The spin of six strongly repelling electrons on a seven-site cluster with 10 bonds

The seven sites have one orbital each, and the 10 bonds are 1–2–3–4–5, 1–3, 1–6, 1–7, 2–5, 2–7 and 3–6. The Hamiltonian is H = −t Σ hᵢⱼ + U Σ nᵢ↑nᵢ↓, where hᵢⱼ = Σσ (c†ᵢσ cⱼσ + h.c.) hops along a bond. Here t = 1, so energies are in units of t.

This finite Hubbard model holds six electrons, and E(S) is its lowest energy with total spin S. Which spin does the ground state have at large U, and from which U on can that be proved?

Each U that suffices for the proof is rounded up, as are bounds marked ≤. Ratios come from the printed numbers.

The one-electron levels are −3.15587, −1.10523, −0.80194, 0.55496, 0.76814, 1.49296 and 2.24698. The fully polarized state fills the lowest six, for an energy of −2.2470 at any U. There is one hole, and the product of the matrix elements −t is negative around the loop through sites 1, 2 and 3, so Nagaoka's sign condition fails. Let T be the hopping, P project on states with no doubly occupied site, and Q = 1 − P. At U = ∞ only PTP is left.

S | multiplets in P | in Q | lowest of T | lowest of PTP
0 | 35 | 455 | −10.1261 | −2.7518
1 | 63 | 525 | −8.7692 | −2.8003
2 | 35 | 105 | −6.8958 | −2.7535
3 | 7 | 0 | −2.2470 | −2.2470

The triplet wins at U = ∞, and since that state feels no repulsion, its energy E* ≈ −2.8003 is an upper bound at every U. For another spin, let γ be the height of PTP above E*, and κ the depth of T below E*, so that Q(H − E*)Q ≥ U − κ. With B = QTP, the Schur complement shows that this spin lies above E* once U > κ + ‖B(PTP − E*)⁻¹B†‖, and more crudely once U > κ + ‖B‖²/γ. For S = 0 the crude value is about 7.3258 + 23.21/0.0485. Keeping all of QHQ gives the exact U at which the spin passes E*. Each value is rounded up and verified (0.1 s in all), and covers every larger U. S = 3 has no states in Q, and stays above E*.

S | κ | γ | ‖B‖² | U that suffices: crude | with the resolvent | with all of QHQ
0 | 7.3258 | 0.0485 | 23.21 | 486 | 440 | 431
2 | 4.0955 | 0.0468 | 14.39 | 312 | 292 | 286

So the ground state is a triplet for every U ≥ 431. The crude test asks for 1.13 times that, and the resolvent for 1.02 times. The limit is set by S = 0, although S = 2 comes closer at U = ∞. The triplet's own energy is lower at finite U, and an upper bound found at one U holds for all smaller U. Using it in place of E* extends the proof a step at a time.

from U | E(1) ≤ | first other spin to reach it | proved down to U
431 | −2.8375 | 0 | 245
245 | −2.8659 | 0 | 184
184 | −2.8876 | 0 | 154
154 | −2.9047 | 0 | 137
137 | −2.9177 | 0 | 127
127 | −2.9269 | 0 | 120
120 | −2.9343 | 0 | 115
115 | −2.9402 | 0 | 111

Together these prove S = 1 for all U ≥ 111, where we stop. Uncertified values of E(S) − E*, for the spins that depend on U, are:

U | S = 0 | S = 1 | S = 2
10 | −1.863 | −1.535 | −1.137
20 | −0.968 | −0.800 | −0.591
50 | −0.368 | −0.322 | −0.217
100 | −0.160 | −0.161 | −0.086
200 | −0.056 | −0.080 | −0.020
500 | 0.007 | −0.032 | 0.020
1000 | 0.028 | −0.016 | 0.033

Other electron numbers N < 7 go the same way.

N | E* | other S | κ | γ | ‖B‖² | U with the resolvent | with all of QHQ
2 | −5.0493 (S = 0) | 1 | −0.7882 | 0.7882 | 0.00 | 0 | 0
3 | −5.6154 (S = 1/2) | 3/2 | −0.5524 | 0.5524 | 0.00 | 0 | 0
4 | −5.4078 (S = 1) | 0 | 3.1144 | 0.1887 | 19.61 | 65.9 | 59.8
4 | the same | 2 | −0.8997 | 0.8997 | 0.00 | 0 | 0
5 | −4.5800 (S = 1/2) | 3/2 | 3.0840 | 0.1028 | 15.05 | 124 | 118
5 | the same | 5/2 | −0.8401 | 0.8401 | 0.00 | 0 | 0